Magnetization steps of spins 1/2 on an 11-site fragment of the body-centred cubic lattice

All 11 sites have spin s = 1/2. H = Σ J Sᵢ·Sⱼ over 16 bonds:
J = 1 on 1–5, 1–7, 2–5, 2–6, 2–7, 2–8, 3–6, 3–8, 4–7, 4–8, 5–9, 6–10, 7–9, 7–11, 8–10, 8–11
Bound the lowest energy E(S) of each total spin. With M the total Sᶻ, which M are provably the ground state's in H − hM?

Bounds on E(S) are rounded outwards (lower ones down, upper ones up), and the largest ε is rounded up. Gaps, steps and percentages come from the printed numbers.

The polarized state has E(11/2) = 16×0.25 = 4. A magnon Σ uᵢS⁻ᵢ lowers this by ε if εuᵢ = Σⱼ J sⱼ(uᵢ − uⱼ). Here Σⱼ J sⱼ is 1 on {1,3,4,9,10,11}, 2 on {2}, 1.5 on {5,6} and 2.5 on {7,8}, which leads to ε(ε − 1)³(ε − 3/2)(ε³ − 5ε² + (27/4)ε − 7/4)(ε³ − (13/2)ε² + 12ε − 11/2) = 0. The largest ε is the top root of ε³ − (13/2)ε² + 12ε − 11/2, just under 3.5707. Magnons are bosons whose hard cores and SᶻSᶻ repulsion (J > 0) only raise the energy, so E(11/2 − k) ≥ 4 − 3.5707k, and ε is the saturation field.

For S = 5/2, split H − 1.5M into solvable pieces, whose minima add up to a lower bound. S(A) sums the spins on the sites A, and a ⊗ b → c gives the sizes of two spins and of their sum. M′ is a piece's own M:
  0.5 S₂·S(5,6) is least at 1/2 ⊗ 1 → 1/2: 0.5×(−1) = −0.5
  0.5 S₅·S(1,9) − 0.75M′ is least at 1/2 ⊗ 1 → 1/2: 0.5×(−1) − 0.75×(1/2) = −0.875; likewise S₆·S(3,10)
  0.5 S₇·S(4,11) − 0.75M′ is least at 1/2 ⊗ 1 → 1/2: 0.5×(−1) − 0.75×(1/2) = −0.875; likewise S₈·S(4,11)
  0.5 S₇·S(1,2,4,9,11) is least at 1/2 ⊗ 5/2 → 2: 0.5×(−1.75) = −0.875; likewise S₈·S(2,3,4,10,11)
  0.5 S(5,7)·S(1,2,9) − 0.75M′ is least at 1 ⊗ 3/2 → 1/2: 0.5×(−2.5) − 0.75×(1/2) = −1.625; likewise S(6,8)·S(2,3,10)
Bonds in several pieces get their full J: 2×0.5 = 1 on 1–5, 1–7, 2–5, 2–7, 4–7 (and bonds equivalent by symmetry). The pieces' fields total 2×0.75 = 1.5 on every site. The sum is −0.5 − 2×0.875 − 2×0.875 − 2×0.875 − 2×1.625 = −9, so at M = S, E(S) ≥ −9 + 1.5S.

A moment bound minimizes ⟨H⟩ requiring only ⟨O†O⟩ ≥ 0 for spin polynomials O of a given degree (at degree 3, scalars and vectors on connected sites), and that S² acts as S(S+1) in the moments used. From degree 2 it also uses two facts about a sector's lowest state: ⟨[H, Sᵢ·Sⱼ×Sₖ]⟩ = 0, and ⟨[O, [H, O]]⟩ ≥ 0 for O = Σ c Sᵢ·Sⱼ. At S = 5/2 the sizes are 18 (<0.1 s), 199 (0.2 s) and 521 (0.6 s) moments. Certified bounds on E(S), with the pieces retuned for each S:
S | multiplets | magnons ≥ | pieces ≥ | degree 1 ≥ | degree 2 ≥ | degree 3 ≥ | trial ≤
9/2 | 10 | 0.429 | 0.323 | −7.510 | 0.429 | 0.429 | 0.430
7/2 | 44 | −3.142 | −2.914 | −9.809 | −2.410 | −2.389 | −2.387
5/2 | 110 | −6.713 | −5.250 | −11.523 | −4.377 | −4.327 | −4.317
3/2 | 165 | −10.283 | −6.000 | −11.289 | −5.802 | −5.792 | −5.790
1/2 | 132 | −13.854 | −6.000 | −10.024 | −5.228 | −5.184 | −5.179

Relative to the spectrum's width, about 4 + 5.79 = 9.79, the worst gaps to the trial energies are 89% for magnons (at S = 1/2), 9.5% for pieces (at S = 5/2), 81% for degree 1 (at S = 9/2), 0.61% for degree 2 (at S = 5/2) and 0.10% for degree 3 (at S = 5/2).

M = S is lowest wherever its trial energy − hS is below the lower bound − hS′ of every other spin S′. That proves these steps below saturation:
  M = 3/2 between h = 0 and −4.327 + 5.79 = 1.463
  M = 5/2 between h = −4.317 + 5.792 = 1.475 and −2.389 + 4.317 = 1.928
  M = 7/2 between h = −2.387 + 4.327 = 1.94 and 0.429 + 2.387 = 2.816
  M = 9/2 between h = 0.43 + 2.389 = 2.819 and 4 − 0.43 = 3.57
The widest of these, at 3/11 of the full M, spans 41% of the saturation field. With the upper and lower bounds swapped, the same test shows that S = 1/2 is never lowest at any h ≥ 0. The graph is bipartite, so Lieb–Mattis gives S = 3/2 at h = 0 without any numerics.